A one-dimensional complex A₄B with contact forces

The real line holds four bosons A of mass 9 and charge −1 and one particle B of mass 4 and charge 1. H = Σpᵢ²/2mᵢ + Σgᵢⱼδ(xᵢ − xⱼ) over ten pairs (ħ = 1), with the charges' products g(AA) = 1 and g(AB) = −1. Is A₄B stable, and where is the bottom E of its spectrum?

Decimal bounds are rounded outwards (lower ones down, upper ones up). Percentages come from the printed bounds.

A pair of reduced mass μ has the cusp exp(−κ|x|), with κ = −μg: κ(AA) = −1 × 9/2 = −9/2 and κ(AB) = 1 × 36/13 = 36/13. So AB is bound at −½ × 36/13 × 1 = −18/13.

Hall–Post: the internal kinetic energy is the sum of the pairs' relative ones with weights (mᵢ + mⱼ)/40, and each weight divides that pair's energy. Dropping the AA repulsion leaves E ≥ −4 × (18/13)/(13/40) = −2880/169 ≥ −17.0415.

Barta: E is at least the least Hψ/ψ of any positive ψ. The product ψ of the ten cusps cancels every δ, and decays in each gap at the rate a = Σκ of the pairs spanning it. With vᵢ = −∂ᵢ ln ψ/mᵢ, the three orderings up to reflection have
ordering | a | v | Hψ/ψ = −Σ½mv²
AAAAB | −279/26, −162/13, −135/26, 144/13 | 31/26, 5/26, −21/26, −47/26, 36/13 | −8649/1352 − 225/1352 − 3969/1352 − 19881/1352 − 2592/169 = −13365/338
AAABA | −279/26, −162/13, −135/26, −279/26 | 31/26, 5/26, −21/26, 18/13, −31/26 | −8649/1352 − 225/1352 − 3969/1352 − 648/169 − 8649/1352 = −513/26
AABAA | −279/26, −162/13, −162/13, −279/26 | 31/26, 5/26, 0, −5/26, −31/26 | −8649/1352 − 225/1352 − 225/1352 − 8649/1352 = −4437/338
The least value, in AAAAB, proves E ≥ −13365/338 ≥ −39.5415. The rate between A₂ and A₂B is −162/13, so ψ is not normalizable and is no trial state.

The v need not be a gradient. Squaring ∂ᵢ + mᵢvᵢ proves E ≥ −max Σ½mv² whenever the separation speeds of two neighbours, before and after their exchange, add up to at least −2g: −2 for AA and 2 for AB. The optimum rounds to this, with v reversed and negated in mirror images.
ordering | v | Σ½mv²
AAAAB | 0, 0, 0, −0.58, 1.3 | 4.8938
AAABA | 0, 0, −0.8, 0.46, 0.58 | 4.817
AABAA | 0, −0.74, 0, 0.74, 0 | 4.9284
In AAAAB, for instance, AA has 2 × 0 = 0, AA has 2 × (−0.58) = −1.16 and AB has 1.88 + 0.12 = 2 with AAABA. Hence E ≥ −4.9284.

For an upper bound, let the rate in a gap depend freely on the two groups that it separates: a = 0.01 for A–A₃B, 7.4 for B–A₄, 1.8 for A₂–A₂B and 4.6 for AB–A₃.
ordering | probability | v | Σ½mv² | contacts Σga
AAAAB | 0.0006 | −1/900, −179/900, −14/45, −14/45, 1.85 | 7.894 | 0.01 + 1.8 + 4.6 − 7.4 = −0.99
AAABA | 0.4388 | −1/900, −179/900, −14/45, 1.1475, 1/900 | 3.247 | 0.01 + 1.8 − 4.6 − 0.01 = −2.8
AABAA | 0.5606 | −1/900, −179/900, 0, 179/900, 1/900 | 0.3560 | 0.01 − 1.8 − 1.8 + 0.01 = −3.58
The unrounded entries give E ≤ −1.6072, and sums of 3, 8 and 24 such functions, with identical particles told apart and then symmetrized, give −1.8670, −1.9111 and −1.9237 (13 s).

Against E ≤ −1.9237, relative gaps are 786% for Hall–Post, 1955% for Barta and 153% for the unrounded v, whose bound is −4.8709 (8 ms). Dropping the AA repulsion lowers that to −7.585.

The same bound on the fragments gives thresholds of at least −4.0023 for A + A₃B, at least −2.8574 for A₂ + A₂B, −18/13 for AB + A₃ and 0 for B + A₄. The upper bound is not below the value for A + A₃B, so stability is left open.